Sturmian bounds for H₇⁶⁺ as a piece of the square lattice

Nuclei 1–7, each of charge 1, are fixed in the xy plane at (0,0), (0,1), (1,1), (1,2), (2,2), (2,3) and (3,3), in units of 1.5. An electron in ℝ³, at distances r₁, …, r₇ from them, has H = −½Δ − 1/r₁ − … − 1/r₇ in atomic units. We enclose its ground energy E.

Bounds are rounded outwards (lower ones down, upper ones up), and the ratios Mv/v up for E's lower bound and down for its upper one. Gaps and percentages of −E come from the printed bounds.

The point group C₂v makes the sites within {1,7}, {2,6} and {3,5} equivalent. The table gives the distances Rᵢⱼ, the potential of the other charges Zⱼ, and ⟨H⟩ (rounded up) in each nucleus's own 1s orbital. Distances, overlaps and matrices are shown rounded, but used unrounded.
site | to 1 | to 2 | to 3 | to 4 | to 5 | to 6 | to 7 | Σ Zⱼ/Rᵢⱼ | 1s energy
1 | 0 | 1.5 | 2.12 | 3.35 | 4.24 | 5.41 | 6.36 | 2.01 | −2.40
2 | 1.5 | 0 | 1.5 | 2.12 | 3.35 | 4.24 | 5.41 | 2.52 | −2.83
3 | 2.12 | 1.5 | 0 | 1.5 | 2.12 | 3.35 | 4.24 | 2.81 | −3.09
4 | 3.35 | 2.12 | 1.5 | 0 | 1.5 | 2.12 | 3.35 | 2.87 | −3.16
Site 4 gives E ≤ −3.16, and merging all 7 units of charge gives E ≥ −24.5.

In the inner product of −½Δ + k²/2, k/rᵢ = Σₙ Pᵢₙ/n, where Pᵢₙ projects on the n² Sturmians of shell n about site i (hydrogen orbitals, all with exponent k). So H ≥ −k²/2 exactly when K = Σ ZᵢPᵢₙ/n is at most k (Birman–Schwinger). Past shell N, replacing 1/n by 1/(N+1) raises K and gives a lower bound on E, while replacing it by 0 gives an upper bound. As Σₙ Pᵢₙ = 1, either leaves a finite matrix.

For N = 1, K ≤ 3.5 + ½Σ ZᵢPᵢ₁, and that sum's nonzero eigenvalues are those of Mᵢⱼ = S(Rᵢⱼ)Zⱼ, with the overlap S(R) = (1+kR)e^(−kR). For a positive v, the top one lies between the least and greatest (Mv)ᵢ/vᵢ (Collatz–Wielandt). At k = 4.1, S(1.5) = 0.015, S(2.12) = 0.0016 and the rest are under 0.0005. Here are M, with its columns summed over equivalent sites, and a v:
M | 1,7 | 2,6 | 3,5 | 4 | v | Mv/v
1 | 1.000 | 0.015 | 0.002 | <0.001 | 1 | 1.017
2 | 0.015 | 1.000 | 0.015 | 0.002 | 1 | 1.033
3 | 0.002 | 0.015 | 1.002 | 0.015 | 1 | 1.034
4 | <0.001 | 0.003 | 0.031 | 1 | 1 | 1.034
So K ≤ 3.5 + 1.034/2 ≤ 4.1, and E ≥ −8.405.
For the upper bound, K ≥ Σ ZᵢPᵢ₁. At k = 1.7, S(1.5) = 0.277, S(2.12) = 0.125, S(3.35) = 0.022, S(4.24) = 0.0061, S(5.41) = 0.0010 and the rest are under 0.0005. Here are M, with its columns summed over equivalent sites, and a v:
M | 1,7 | 2,6 | 3,5 | 4 | v | Mv/v
1 | 1.000 | 0.278 | 0.131 | 0.022 | 5 | 1.756
2 | 0.278 | 1.006 | 0.300 | 0.125 | 8 | 1.726
3 | 0.131 | 0.300 | 1.125 | 0.277 | 10 | 1.735
4 | 0.045 | 0.250 | 0.554 | 1 | 11 | 1.706
So K reaches 1.706 ≥ 1.7, and E ≤ −1.445.

More shells, with k tuned, give these bounds in interval arithmetic. Only functions invariant under C₂v are needed, as the ground state is positive.
N | functions | tail 7/(N+1) | lower | upper | gap/(−E) | time
1 | 4 | 7/2 | −8.07 | −1.46 | 187% | 40 ms
2 | 15 | 7/3 | −4.85 | −2.15 | 76% | 30 ms
3 | 37 | 7/4 | −3.99 | −2.67 | 37% | 20 ms
4 | 73 | 7/5 | −3.72 | −3.03 | 20% | 20 ms
6 | 202 | 1 | −3.57 | −3.40 | 4.8% | 60 ms
8 | 430 | 7/9 | −3.547 | −3.502 | 1.3% | 0.1 s
12 | 1295 | 7/13 | −3.5378 | −3.5282 | 0.27% | 1.6 s
14 | 1988 | 7/15 | −3.5366 | −3.5306 | 0.17% | 3.7 s
From N = 8 to 14 the gap falls like N^−3.6. The upper bound passes site 4's −3.16 by N = 6. An uncertified Ritz calculation in 337 Gaussians gives −3.5344.

A cut only misprices the weight beyond it. Here, uncertified, are the N = 14 trial state's weights ⟨Pᵢₙ⟩ in percent, the Gaussians' ⟨1/rᵢ⟩ = −∂E/∂Zᵢ, and the same derivative of the N = 2 lower bound.
site | n=1 | 2 | 3 | 4 | 5 | 6 | 7 | n>7 | ⟨1/rᵢ⟩ | at N=2
1 | 0.7 | 3.2 | 9.8 | 17.8 | 21.3 | 18.9 | 13.1 | 15.2 | 0.341 | 0.962
2 | 6.0 | 13.6 | 22.8 | 24.2 | 16.2 | 8.7 | 4.1 | 4.4 | 0.525 | 1.14
3 | 22.0 | 28.6 | 25.2 | 15.0 | 5.3 | 1.8 | 0.8 | 1.3 | 0.817 | 1.34
4 | 32.5 | 35.6 | 21.3 | 7.6 | 1.5 | 0.5 | 0.3 | 0.7 | 0.977 | 1.42
So ⟨−½Δ⟩ ≈ −3.534 + 2×0.341 + 2×0.525 + 2×0.817 + 0.977 ≈ 0.81. Cutting only some sites from 8 shells to 2 drops the lower bound from −3.547 to −4.058 for {1,7} (14% of −E), −3.828 for {2,6} (8.0%), −3.666 for {3,5} (3.4%) and −3.573 for {4} (0.74%).

Taking one nucleus away, with the others fixed, releases its repulsion less the rise in E:
removed | N | new E | repulsion lost | net energy released
1 | 12 | [−3.2320, −3.2254] | [2.0139, 2.0140] | [1.702, 1.716]
2 | 9 | [−3.128, −3.103] | [2.5234, 2.5235] | [2.089, 2.121]
3 | 9 | [−2.962, −2.930] | [2.8099, 2.8100] | [2.203, 2.242]
4 | 12 | [−2.776, −2.763] | [2.8724, 2.8725] | [2.098, 2.118]
Losing nucleus 3 provably releases most among these.